Weighted Anderson clusters for the spin-(½, 3/2) Heisenberg comb

Each cell n ∈ ℤ has spins aₙ and bₙ of lengths ½ and 3/2 (ħ = 1), and

H = Σₙ [aₙ·aₙ₊₁ + 0.5 aₙ·bₙ].

Bound the ground-state energy per cell, e, by sharing each coupling among its copies in a finite cluster, equally and then optimally.

Gaps and percentage ranges come from the printed, rounded bounds, and the ranges are rounded outwards (lower ends down, upper ends up).

If the translates of K add up to H, then e is at least K's lowest level. All bounds are verified and rounded outwards. On the consecutive sites a₁, b₁, a₂, equal shares give

K = a₁·a₂ + (1/2) a₁·b₁.

For total spin 3/2, with a₁ + b₁ of length 1 or 2, the matrix is [[−3/4, −√15/8], [−√15/8, 0]]. The sectors of K begin at −0.375 for total spin ½ (1 multiplet), −(3 + 2√6)/8 ≈ −0.9874 for 3/2 (2) and 0.625 for 5/2 (1). So e ≥ −0.988.

On the consecutive sites a₁, b₁, a₂, b₂, a₃ (written a₁…a₃), equal shares give

K = (1/2) (a₁·a₂ + a₂·a₃) + (1/4) (a₁·b₁ + a₂·b₂).

The sectors of K begin at −0.913 for total spin ½ (6 multiplets), −0.886 for 3/2 (8), −0.833 for 5/2 (7), −0.504 for 7/2 (4) and 0.625 for 9/2 (1). So e ≥ −0.913.

The lowest multiplet has ⟨a₁·a₂⟩ = −0.32 and ⟨a₂·a₃⟩ = −0.49; ⟨a₁·b₁⟩ = −1.17 and ⟨a₂·b₂⟩ = −0.88. To first order, moving part of a positive coupling to a copy with a higher mean raises the level. Optimizing and rounding gives

K = 0.5 a₁·a₂ + 0.5 a₂·a₃ + 0.5 a₂·b₂.

For total spin 7/2, with a₁ + b₁, a₁ + b₁ + a₂ and a₁ + b₁ + a₂ + b₂ of lengths (1, 3/2, 3), (2, 3/2, 3), (2, 5/2, 3) or (2, 5/2, 4), the matrix is [[7/16, −√15/16, 0, 0], [−√15/16, −39/80, 9√6/40, 3√10/40], [0, 9√6/40, 33/160, −3√15/160], [0, 3√10/40, −3√15/160, 11/32]]. The sectors of K begin at −0.875 for total spin ½, −0.875 for 3/2, −0.875 for 5/2, −0.875 for 7/2 and 0.625 for 9/2. So e ≥ −0.875. These shares leave b₁ out altogether.

Matrix-product states of bond dimension χ give e ≤ −0.822 (χ = 2), −0.832 (χ = 4), −0.835 (χ = 8), −0.836 (χ = 16) and −0.837 (χ = 32 to 48). For 8 of the 13 clusters tried, picked by their results, the table has the lower bound with equal shares, that level's total spin, and the bound with optimized shares. A gap is the distance to −0.837 as a fraction of |e| ≈ 0.837.

cluster | spins | states | equal shares | total spin | gap | optimized | gap | time
a₁b₁a₂ | 3 | 16 | −0.988 | 3/2 | 18% | −0.988 | 18% | 0.01 s
a₁…b₂ | 4 | 64 | −0.988 | 0 | 18% | −0.988 | 18% | 0.01 s
a₁…a₃ | 5 | 128 | −0.913 | ½ | 9.1% | −0.875 | 4.5% | 0.02 s
a₁…b₃ | 6 | 512 | −0.894 | 1 | 6.8% | −0.871 | 4.1% | 0.03 s
a₁…a₄ | 7 | 1024 | −0.885 | 3/2 | 5.7% | −0.862 | 3.0% | 0.06 s
a₁…b₄ | 8 | 4096 | −0.879 | 0 | 5.0% | −0.860 | 2.7% | 0.5 s
a₁…a₅ | 9 | 8192 | −0.875 | ½ | 4.5% | −0.853 | 1.9% | 1 s
b₁…b₅ | 9 | 16384 | −0.879 | 3/2 | 5.0% | −0.860 | 2.7% | 2 s

So −0.853 ≤ e ≤ −0.837. The lower bound comes from the row a₁…a₅, whose shares are listed below. Optimized, a₁…b₃ already beats the −0.875 of nine spins with equal shares. The cluster b₁…b₅, which cuts a₁·a₂, a₁·b₁ on the left and a₅·a₆ on the right, leaves an optimized gap of 0.023, which is 1.4 times the 0.016 of a₁…a₅, which cuts a₀·a₁ on the left and a₅·a₆, a₅·b₅ on the right. On a₁…a₄ optimizing gains 0.023. With the rest kept equal, reweighting aₙ·aₙ₊₁ alone recovers 62% of the unrounded gain; aₙ·bₙ alone, 49% (separate gains need not add up).

On a₁…a₅, the rounded shares below, listed from left to right, prove e ≥ −0.853. At the optimum, some state of the lowest level gives all copies of a term one mean. The means are uncertified.

term | copies' means at equal shares | new shares | common mean at the optimum | trial state
aₙ·aₙ₊₁ | −0.34, −0.31, −0.29, −0.49 | 0.16, 0.38, 0.35, 0.11 | −0.333 | −0.312
aₙ·bₙ | −1.14, −1.04, −1.07, −0.89 | 0.02, 0.15, 0.21, 0.12 | −1.041 | −1.051

The classical energy is −0.625, so fluctuations deepen it by 33.9 to 36.5%. Linear spin-wave theory gives −0.8277, above [−0.853, −0.837].

With coupling J on aₙ·bₙ, the cluster a₁…a₃ has these rounded best shares. The upper bounds use χ ≤ 16.

J | equal-share bound | shares of aₙ·aₙ₊₁ | aₙ·bₙ | e ≥ | e ≤
0.25 | −0.677 | 0.5, 0.5 | 0, 0.25 | −0.639 | −0.596
0.75 | −1.181 | 0.5, 0.5 | 0, 0.75 | −1.152 | −1.112
1 | −1.466 | 0.5, 0.5 | 0.1, 0.9 | −1.441 | −1.404
1.5 | −2.060 | 0.5, 0.5 | 0.25, 1.25 | −2.043 | −2.007